The scattering length of the tail (r − 1)²/r⁶ outside a hard core in the s wave, bounded by its Born series

In the continuum in three dimensions, H = −∇² + g v(r) (ħ = 1, mass ½), with v(r) = (r − 1)²/r⁶ outside a hard core at r = 1, where the wavefunction vanishes. At zero energy and ℓ = 0 the radial function R approaches 1 − a/r. How tightly do N Born terms confine a at g = −24 and g = 200, and what changes with v divided by r²?

Bounds are rounded outwards (lower ones down, upper ones up), as is the limit on the eigenvalues x, but coefficients in formulas go to the nearest. Percentages, except shares of μ, come from the printed numbers.

Expand r R = Σ(−g)ⁿfₙ from the free solution f₀ = r − 1. Later orders are bounded and solve −fₙ₊₁″ = v fₙ with fₙ₊₁(1) = 0. Then a = 1 + m₀g − m₁g² + m₂g³ − …, with mₙ = fₙ₊₁(∞).

v f₀ = 1/r³ − 3/r⁴ + 3/r⁵ − 1/r⁶
f₁ = 1/5 − 1/(2r) + 1/(2r²) − 1/(4r³) + 1/(20r⁴)
m₀ = 1/5 = 0.2
v f₁ = 1/(5r⁴) − 9/(10r⁵) + 17/(10r⁶) − 7/(4r⁷) + 21/(20r⁸) − 7/(20r⁹) + 1/(20r¹⁰)
f₂ = 1/225 − 1/(30r²) + 3/(40r³) − 17/(200r⁴) + 7/(120r⁵) − 1/(40r⁶) + 1/(160r⁷) − 1/(1440r⁸)
m₁ = 1/225 ≈ 0.004444444
v f₂ = 1/(225r⁴) − 2/(225r⁵) − 13/(450r⁶) + 17/(120r⁷) − 161/(600r⁸) + 91/(300r⁹) − 17/(75r¹⁰) + 11/(96r¹¹) − 11/(288r¹²) + 11/(1440r¹³) − 1/(1440r¹⁴)
f₃ = 2/14625 − 1/(1350r²) + 1/(1350r³) + 13/(9000r⁴) − 17/(3600r⁵) + 23/(3600r⁶) − 13/(2400r⁷) + 17/(5400r⁸) − 11/(8640r⁹) + 1/(2880r¹⁰) − 1/(17280r¹¹) + 1/(224640r¹²)
m₂ = 2/14625 ≈ 0.0001367521
v f₃ = 2/(14625r⁴) − 4/(14625r⁵) − 53/(87750r⁶) + 1/(450r⁷) − 7/(9000r⁸) − 371/(54000r⁹) + 311/(18000r¹⁰) − 11/(480r¹¹) + 11/(540r¹²) − 187/(14400r¹³) + 29/(4800r¹⁴) − 7/(3456r¹⁵) + 7/(14976r¹⁶) − 1/(14976r¹⁷) + 1/(224640r¹⁸)
f₄ = 49/11188125 − 1/(43875r²) + 1/(43875r³) + 53/(1755000r⁴) − 1/(13500r⁵) + 1/(54000r⁶) + 53/(432000r⁷) − 311/(1296000r⁸) + 11/(43200r⁹) − 1/(5400r¹⁰) + 17/(172800r¹¹) − 29/(748800r¹²) + 1/(89856r¹³) − 1/(449280r¹⁴) + 1/(3594240r¹⁵) − 1/(61102080r¹⁶)
m₃ = 49/11188125 ≈ 4.379644×10⁻⁶
m₄ = 166/1174753125, m₅ = 1046/229076859375, m₆ ≈ 1.475989×10⁻¹⁰

These are moments of a positive measure μ on the eigenvalues x of the Birman–Schwinger kernel K = √v (−∇²)⁻¹ √v, and a − 1 = ∫ g dμ/(1 + gx). Here Tr K = 1/20 = 0.05 and Tr K² = 1/900 ≈ 0.0011111, which exceeds each x², so 0 < x < 1/29. For g > −29, Jensen's inequality for dμ shows that 1 + (g/5)/(1 + g/45) is below a for repulsion and above it for attraction. For x dμ it gives a ≤ 1 + g/5 − (g²/225)/(1 + 2g/65). For (1 − 29x)dμ, whose mean is (m₁ − 29m₂)/(m₀ − 29m₁) = 7/1040, it gives a ≥ 1 + (3328g/37665)/(1 + 7g/1040) + (841g/7533)/(1 + g/29). With m₀m₂ − m₁² = 1/131625, m₀m₃ − m₁m₂ = 1/3729375 and m₁m₃ − m₂² = 1/1309010625, the two-point Gauss rule sharpens the first formula to 1 + (g/5 + 2g²/765)/(1 + 3g/85 + g²/9945). Decimals are shown rounded, while these formulas, the Born sums and the bounds use unrounded ones. The tables use such rules for N moments, fixing nodes at the ends of the range as needed (Radau, Lobatto), and gaps are relative to a − 1 as found by direct integration.

At g = −24 the sector has no bound state, since 24 < 29:
N | Born sum | lower | upper | gap
1 | −3.800 | −26.9 | −3.8 | 147%
2 | −6.360 | −18.7 | −9.2 | 60%
3 | −8.250 | −17.1 | −13.5 | 23%
4 | −9.704 | −16.1 | −14.622 | 9.4%
5 | −10.83 | −15.04 | −14.7163 | 2.1%
6 | −11.70 | −14.744 | −14.72132 | 0.14%
7 | −12.38 | −14.72233 | −14.7215040 | 0.0053%
Direct integration (uncertified) gives −14.7215089, so the four-term sum misses by 32% and the Gauss rule by 0.63%.

At g = 200 the series diverges, its radius being below m₀/m₁ ≈ 45.00:
N | Born sum | lower | upper | gap
1 | 41.00 | 6.0 | 41.0 | 278%
2 | −136.8 | 8.3 | 18.5 | 81%
3 | 957.2 | 11.3 | 16.2 | 39%
4 | −6050 | 12.96 | 15.2 | 18%
5 | 39170 | 13.11 | 13.76 | 5.2%
6 | −253100 | 13.583 | 13.74 | 1.2%
7 | 1636000 | 13.588 | 13.6148 | 0.21%
Direct integration (uncertified) gives 13.6106, so the upper bound has 71% of the slack at N = 4.

With v divided by r²:
v f₀ = 1/r⁵ − 3/r⁶ + 3/r⁷ − 1/r⁸
f₁ = 1/105 − 1/(12r³) + 3/(20r⁴) − 1/(10r⁵) + 1/(42r⁶)
m₀ = 1/105 ≈ 0.009523810
v f₁ = 1/(105r⁶) − 2/(105r⁷) + 1/(105r⁸) − 1/(12r⁹) + 19/(60r¹⁰) − 29/(60r¹¹) + 157/(420r¹²) − 31/(210r¹³) + 1/(42r¹⁴)
f₂ = 127/3153150 − 1/(2100r⁴) + 1/(1575r⁵) − 1/(4410r⁶) + 1/(672r⁷) − 19/(4320r⁸) + 29/(5400r⁹) − 157/(46200r¹⁰) + 31/(27720r¹¹) − 1/(6552r¹²)
m₁ = 127/3153150 ≈ 0.00004027718
m₂ ≈ 1.967051×10⁻⁷, m₃ ≈ 9.779376×10⁻¹⁰
Now Tr K = 1/140 ≈ 0.0071429 and Tr K² = 491/18918900 ≈ 0.000025953, so 0 < x < 1/196. For g > −196, 1 + 0.00205547g/(1 + 0.00105739g) + 0.00746834g/(1 + g/196) ≤ a ≤ 1 + g/105 − (127g²/3153150)/(1 + 0.00488378g). At g = −24 that is 0.7451338 ≤ a ≤ 0.7451487, around the integrated 0.745141100, a gap of 0.0058% instead of 23%. The Gauss rule 1 + (g/105 + 0.0000124735g²)/(1 + 0.00553883g + 2.77024×10⁻⁶ g²) gives a ≤ 0.745141147. Numerically, the largest x is 1/200.4 instead of 1/30.93, and its share of μ 83% instead of 65%.